Error bounds on the C5–C1 π bond order in cyclopentadienethione

Cyclopentadienethione, C₅H₄S, is the planar ring C(S)–CH–CH–CH–CH, numbered 1 to 5 in that order, with S6 on C1. The ring atoms lie on a circle in the yz plane, with z pointing from its centre to C1 and numbers increasing from +z towards +y, and outside bonds are radial. Its bonds, and their symmetric copies, are C1–C2 = 1.48, C2–C3 = 1.36, C3–C4 = 1.48, C1–S6 = 1.63 and C–H = 1.09 Å. Ĥ is the Coulomb Hamiltonian of 6 π electrons (44 more are frozen) in 6 orbitals: π₁² π₂² π₃² of Hartree–Fock (RHF) in cc-pVDZ, and the 3 virtual π combinations closest to the STO-3G space. Its rounded integrals define a finite-basis problem, not the continuum one. Energies are in mEh, with totals counted from E(RHF) = −589.152 Eh. The Fock levels are π₁ −519 (23% on C1), π₂ −373 (51% on S6), π₃ −331 (33% each on C2 and C5), π₄ 67 (33% on S6), π₅ 330 (35% on C1) and π₆ 341 (33% each on C3 and C4). Percentages are uncertified weights of orbitals on atoms and, below, of vectors in excitations i → a of the RHF determinant (only the largest are listed).

ψ is the lowest of 95 ¹A₁ states (in C₂v), and A is the C5–C1 π bond order, ½(u†v + v†u) summed over spin, for their atomic p_x orbitals u and v, averaged over its C₂v images. Operators are projected on these states. Atomic orbitals are the valence STO-3G functions, projected on the active orbitals and Löwdin-orthogonalized. Enclose ⟨A⟩ in ψ from the means E, a and standard deviations σ, Δ of Ĥ, A in trial states φ: configuration interaction truncated by excitation rank. A sharp floor under the second level may be used. Bounds are rounded outwards. Widths are taken from the printed bounds; other table entries, intermediate steps and diagnostics use unrounded values.

As an exception, ratios quoted in the text come from the printed numbers. Bounds on sin θ and the margin after ± are rounded up, and the worst-case cos θ down.

The one-electron matrix of A has the rounded eigenvalues −0.354, 0 (×4), 0.354. Filling the unrounded ones from either end with 3 pairs gives A₋ = −0.71 ≤ A ≤ A₊ = 0.71. Shell by shell, RHF gives 2×0.2000 (π₁) − 2×0.0553 (π₂) ≈ 0.289. The determinant's Δ² = 2×0.170² (π₁ → π₄) + 2×0.140² (π₂ → π₅) + 2×0.0256² (π₂ → π₄) + … ≈ 0.314², and its σ² = 229² is 14% π₁ π₃ → π₄ π₆, 12% π₂² → π₄² and 11% π₁ π₂ → π₄ π₅. The second ¹A₁ level (26% π₁ → π₄), rounded down, is β = 208. A verified Cholesky factorization of Ĥ − β plus a rank-one term proves that only ψ lies below it (this step needs the whole matrix, and is not timed below).

Write ψ = φ cos θ + χ sin θ, with χ ⊥ φ. Any admixture of levels above β adds to the spread of φ's energy, so (Temple, Eckart) tan θ ≤ σ/(β − E), which for CISD is 79.70/(208 + 71.5): at worst, sin θ = 0.275 and cos θ = 0.9614. If B ⪰ 0 has mean b in φ, Cauchy–Schwarz gives ⟨B⟩ ≥ ⟨ψ|B|φ⟩²/b ≥ (b cos θ − Δ sin θ)²/b for a positive bracket (Weinhold). Here a = 0.285 and Δ = 0.3323. For B = A + 0.71 the bracket is 0.995×0.9614 − 0.3323×0.275 = 0.865, so ⟨A⟩ ≥ −0.71 + 0.865²/0.995 ≈ 0.04. For B = 0.71 − A the bracket is 0.425×0.9614 − 0.3323×0.275 = 0.317, so ⟨A⟩ ≤ 0.71 − 0.317²/0.425 ≈ 0.48. Without Δ, the bound a ± (A₊ − A₋) sin θ = 0.285 ± 0.390 is 1.8 times as wide.

The same steps for each trial state, with the milliseconds taken to find it, give:
φ | dimension | ms | E | σ | a | Δ | sin θ ≤ | lower | upper
RHF | 1 | <0.1 | 0.0 | 229 | 0.289 | 0.314 | 0.741 | −0.52 | A₊
CISD | 31 | 0.2 | −71.5 | 79.7 | 0.285 | 0.332 | 0.275 | 0.04 | 0.48
CISDT | 64 | 0.3 | −72.1 | 77.4 | 0.284 | 0.332 | 0.267 | 0.05 | 0.47
CISDTQ | 89 | 0.4 | −76.5 | 13.5 | 0.283 | 0.335 | 0.0475 | 0.249 | 0.316
CISDTQ5 | 94 | 0.4 | −76.5 | 12.1 | 0.283 | 0.335 | 0.0425 | 0.253 | 0.312

Every interval contains the RHF value, 0.2893, so the direction of the correlation shift is not decided. The width at CISDTQ5 is 9.6 times 0.00614, the distance from RHF's 0.28926 to the uncertified true 0.28312.

Diagonalization (uncertified) gives E₀ = −76.57 and ⟨A⟩ = 0.2831, and locates the slack. For some of the trial states, the table compares the bound on sin θ that an exact E₀ would allow with the true value, and then shows what the error χ is made of and how much it changes ⟨A⟩:
φ | E − E₀ | Eckart's √((E − E₀)/(β − E₀)) | true sin θ | χ | unsigned cosine of χ and (A − a)φ | linear term, sin 2θ ⟨χ, Aφ⟩ | ⟨A⟩ − a
CISD | 5.0 | 0.14 | 0.069 | 72% quadruples | 0.028 | −0.0013 | −0.0017
CISDT | 4.5 | 0.13 | 0.062 | 88% quadruples | 0.015 | −0.00062 | −0.0013
CISDTQ | 0.089 | 0.018 | 0.0067 | 63% 6-fold excitations | 0.014 | −6.1×10⁻⁵ | −7.5×10⁻⁵
CISDTQ5 | 0.065 | 0.016 | 0.0054 | 97% 6-fold excitations | 0.011 | −4.1×10⁻⁵ | −5.7×10⁻⁵

At CISDT, the bound on sin θ is 4.3 times the truth: it allows for an error only 285 above E₀, while the root-mean-square excitation is 1250. For CISDT, (A − a)φ is 87% singles and χ mainly quadruples, and taking the two as parallel overstates the linear term 67-fold.

With CISDTQ5's sin θ ≤ 0.0425, the same quantity at some other places (* averaged over equivalent places) is bounded too:
place | range | RHF | a | Δ | lower | upper
C2–C3* | [−1, 1] | 0.913 | 0.851 | 0.298 | 0.822 | 0.876
C3–C4 | [−1, 1] | 0.268 | 0.253 | 0.503 | 0.208 | 0.297
C1–S6 | [−1, 1] | 0.886 | 0.821 | 0.430 | 0.781 | 0.856

This proves the order {C3–C4, C5–C1} < {C1–S6, C2–C3}.